Rydberg blockade on a 26-site patch of the honeycomb lattice, at detuning Δ = 1

26 atoms sit on a triangular grid of spacing 1 (dots are empty):
 .   .   .   .   1   .   .
   .   2   .   .   3   .
 4   5   .   6   7   .   .
   .   8   9   .  10  11
 .  12   .  13  14   .  15
   .  16  17   .  18  19
20  21   .  22  23   .   .
   .  24   .   .  25   .
 .   .   .   .  26   .   .
A radius of 2.3 blockades 97 pairs. No such pair may be doubly excited. In units of half the Rabi frequency, H = −Σ σˣᵢ − Δk on the allowed configurations, where k counts excited atoms and Δ = 1. Bound the lowest energy E₀.

Bounds, including those on Hψ/ψ, ⟨k⟩ and the cliques' levels, are rounded outwards (lower ones down, upper ones up). Widths come from the printed bounds.

Keeping the blockade only inside the cliques {1,3,6,7}, {2,4,5}, {8,9,12,13,16,17}, {10,11,14,15,18,19}, {20,21,24}, {22,23,25,26} enlarges the space, which can only lower the energy. Each clique is then a superatom whose drive grows as √size, with lowest level −(1 + √(1 + 4×6))/2 = −3, −(1 + √(1 + 4×4))/2 > −2.562 and −(1 + √(1 + 4×3))/2 > −2.303, so E₀ ≥ −2×3 − 2×2.562 − 2×2.303 = −15.73.

Off-diagonal elements are ≤ 0, so E₀ ≥ min Hψ/ψ for any ψ > 0 (Barta). The N(k) configurations with k excitations leave at most F(k) atoms free to be excited. Take ψ = 0.64ᵏ. Then Hψ/ψ (last column) is lowest for an excited set that leaves the most free:
k | N | such a set | its free atoms | F | −k/0.64 − k − 0.64F ≥
0 | 1 | {} | {1…26} | 26 | −16.64
1 | 26 | {1} | {2,4,5,8…26} | 22 | −16.65
2 | 228 | {1,26} | {2,4,5,8…21,24} | 18 | −16.65
3 | 860 | {1,2,26} | {10…21,24} | 13 | −16.01
4 | 1443 | {1,2,12,24} | {10,11,14,15,18,19,23,25,26} | 9 | −16.01
5 | 977 | {1,2,12,24,26} | {10,11,14,15,18,19} | 6 | −16.66
6 | 185 | {1,2,10,12,23,24} | {} | 0 | −15.38
So this ψ gives E₀ ≥ −16.66. From above, ψ = 0.65ᵏ weights the rows by N×0.4225ᵏ ≈ 1, 11.0, 40.7, 64.9, 46.0, 13.2, 1.05. The unrounded weights give ⟨k⟩ ≥ 3.054, so E₀ ≤ −(1 + 2/0.65)⟨k⟩ ≤ −12.45.

Now let ψ be any function of k. Barta gives E₀ ≥ −16.19 if every ratio r(k) = ψ(k+1)/ψ(k) has F(k)r(k) ≤ 16.19 − k − k/r(k−1). Rounding each down:
  r(0) = 16.19/26 → 0.622
  r(1) = (16.19 − 1 − 1/0.622)/22 → 0.617
  r(2) = (16.19 − 2 − 2/0.617)/18 → 0.608
  r(3) = (16.19 − 3 − 3/0.608)/13 → 0.635
  r(4) = (16.19 − 4 − 4/0.635)/9 → 0.654
  r(5) = (16.19 − 5 − 5/0.654)/6 → 0.59
and finally 16.19 − 6 − 6/0.59 ≈ 0.021 ≥ 0. This is a tridiagonal eigenproblem with squared off-diagonals (k+1)F(k) = 26, 44, 54, 52, 45, 36. Rayleigh's upper bound replaces F(k) by its mean (k+1)N(k+1)/N(k), giving 26, 2²×228/26 ≈ 35.1, 3²×860/228 ≈ 33.9, 4²×1443/860 ≈ 26.8, 5²×977/1443 ≈ 16.9, 6²×185/977 ≈ 6.82.

Or each excited atom brings its own factor:
atoms | neighbours | factor | true occupation ≈
1, 26 | 1: {3,6,7} | 0.72 | 0.40
4, 20 | 4: {2,5,8,12} | 0.77 | 0.28
2, 24 | 2: {4,5,6,8,9} | 0.72 | 0.17
3, 25 | 3: {1,6,7,10,11} | 0.72 | 0.16
15 | 15: {10,11,14,18,19} | 0.57 | 0.27
5, 21 | 5: {2,4,6,8,9,12} | 0.66 | 0.11
11, 19 | 11: {3,7,10,14,15,18,19} | 0.57 | 0.11
7, 23 | 7: {1,3,6,9,10,11,13,14} | 0.58 | 0.04
8, 16 | 8: {2,4,5,6,9,12,13,16,17} | 0.27 | 0.03
12 | 12: {4,5,8,9,13,16,17,20,21} | 0.72 | 0.04
6, 22 | 6: {1,2,3,5,7,8,9,10,13,14} | 0.51 | 0.02
10, 18 | 10: {3,6,7,9,11,13,14,15,18,19} | 0.48 | 0.03
9, 17 | 9: {2,5,6,7,8,10,12,13,14,16,17} | 0.58 | 0.09
13 | 13: {6…10,12,14,16,17,18,22,23} | 0.54 | 0.16
14 | 14: {6,7,9,10,11,13,15,17,18,19,22,23} | 0.41 | 0.03
Of the 3720 configurations, none is worse than the first of these three:
  {7,8,15,20,22} excited, none free: −5 − 1/0.58 − 1/0.27 − 1/0.57 − 1/0.77 − 1/0.51 ≥ −15.442
  {7,8,19,20,22} excited, none free: −5 − 1/0.58 − 1/0.27 − 1/0.57 − 1/0.77 − 1/0.51 ≥ −15.442
  {3,5,14,16,25} excited, none free: −5 − 2/0.72 − 1/0.66 − 1/0.41 − 1/0.27 ≥ −15.436
So E₀ ≥ −15.442, against −16.66 with one factor.

Barta's and Rayleigh's bounds, each optimized separately, with parameters counted after symmetry and widths relative to the 7.1622 that driving provably gains below −6:
  ψ(k), from the two tridiagonal eigenvalues (6 parameters): [−16.1848, −12.5244], 51%
  a factor per excited atom (15 parameters, 0.2 s): [−15.4019, −13.0671], 33%
  × a function of k (20 parameters, 0.2 s): [−14.5753, −13.0825], 21%
  × a factor per free atom (33 parameters, 0.5 s): [−13.5523, −13.1550], 5.5%
  × pair factors at distance 2 in the blockade graph (94 parameters, 3 s): [−13.3862, −13.1578], 3.2%
  eigenvector (all 3720 configurations): [−13.1623, −13.1622]

Eigenvectors also give E₀ ≥ −12.3478 at Δ = 0.75 and −14.0432 at 1.25. By concavity in Δ, the ground state's ⟨k⟩ lies between 4(13.1622 − 12.3478) = 3.2576 and 4(14.0432 − 13.1622) = 3.524.